Valence bonds for a Heisenberg magnet on a tree of five sites

Site i has spin sᵢ and spin vector Sᵢ (ħ = 1). Enclose the lowest level E₀ of total spin 1/2, for
  (a) H = 3S₁·S₂ + 3S₂·S₃ + 2S₂·S₄ + 2S₄·S₅, with all spins 1/2
  (b) H = S₁·S₂ + S₂·S₃ + S₂·S₄ + 3S₄·S₅, with all spins 1/2
  (c) H = 3S₁·S₂ + 3S₂·S₃ + S₂·S₄ + S₄·S₅, with all spins 1/2

Bounds, including those on percentages, are rounded outwards (lower ones down, upper ones up). Percentages come from the rounded numbers as printed.

(a) Let (i j) be the singlet ↑ᵢ↓ⱼ − ↓ᵢ↑ⱼ, and let the unpaired spin point up. A basis is a = (1 2)(3 4), b = (2 3)(4 5), c = (1 2)(4 5), d = (1 4)(2 3), e = (2 5)(3 4). The operator Tᵢⱼ = ½ − 2Sᵢ·Sⱼ is 1 minus the swap, and crossed bonds reduce by (1 3)(2 4) = (1 2)(3 4) + (1 4)(2 3) and (1 3)↑₂ = (1 2)↑₃ + (2 3)↑₁. It turns a, b, c, d, e into
  T₁₂: 2a, −c, 2c, −a, −a
  T₂₃: −d, 2b, −b, 2d, −b
  T₂₄: a + d, b + e, −a − b − d − e, a + d, b + e
  T₄₅: −c, 2b, 2c, −b, −b
Here H = 5/2 + K/2 with K = −3T₁₂ − 3T₂₃ − 2T₂₄ − 2T₄₅, and
  Ka = −8a + 2c + d
  Kb = −12b + 3c − 2e
  Kc = 2a + 5b − 10c + 2d + 2e
  Kd = a + 2b − 8d
  Ke = 3a + 3b − 2e

The characteristic polynomial is x⁵ + 40x⁴ + 598x³ + 4128x² + 12873x + 14040 = (x + 5)(x + 9)(x³ + 26x² + 189x + 312). At x = −14.34 − u, x³ + 26x² + 189x + 312 is −(u³ + 17.02u² + 60.2268u + 0.548…), which has no zero for u ≥ 0, and at x = −14.33 it has the other sign, about 0.052. The factor x + 9 vanishes at −9 and x + 5 vanishes at −5. So the lowest root lies between −14.34 and −14.33. Hence −4.67 ≤ E₀ ≤ −4.665. The best single pairing, (2 3)(4 5), has −15/4, so resonance supplies between 19% and 20% of E₀.

(b) Here H = 3/2 + K/2 with K = −T₁₂ − T₂₃ − T₂₄ − 3T₄₅, and
  Ka = −3a + 3c
  Kb = −9b + c − e
  Kc = a + 2b − 8c + d + e
  Kd = 3b − 3d
  Ke = a + 3b − e

The characteristic polynomial is x⁵ + 24x⁴ + 204x³ + 748x² + 1188x + 648 = (x² + 10x + 18)(x³ + 14x² + 46x + 36). At x = −9.6 − u, x³ + 14x² + 46x + 36 is −(u³ + 14.8u² + 53.68u + 0.096), and at x = −9.59 it is about 0.44. The factor x² + 10x + 18 first vanishes at −5 − √7 ≈ −7.65. So the lowest root lies between −9.6 and −9.59. Hence −3.3 ≤ E₀ ≤ −3.295. The best single pairing, (1 2)(4 5), has −3, so resonance supplies between 8.9% and 9.1% of E₀.

(c) Here H = 2 + K/2 with K = −3T₁₂ − 3T₂₃ − T₂₄ − T₄₅, and
  Ka = −7a + c + 2d
  Kb = −9b + 3c − e
  Kc = a + 4b − 8c + d + e
  Kd = 2a + b − 7d
  Ke = 3a + 3b − e

The characteristic polynomial is x⁵ + 32x⁴ + 376x³ + 1980x² + 4488x + 3168 = (x + 4)(x + 6)(x³ + 22x² + 132x + 132). At x = −11.61 − u, x³ + 22x² + 132x + 132 is −(u³ + 12.83u² + 25.5363u + 0.0300…), and at x = −11.6 it is 0.224. The factor x + 6 vanishes at −6 and x + 4 vanishes at −4. So the lowest root lies between −11.61 and −11.6. Hence −3.805 ≤ E₀ ≤ −3.8. The best single pairing, (2 3)(4 5), has −3, so resonance supplies between 21% and 22% of E₀.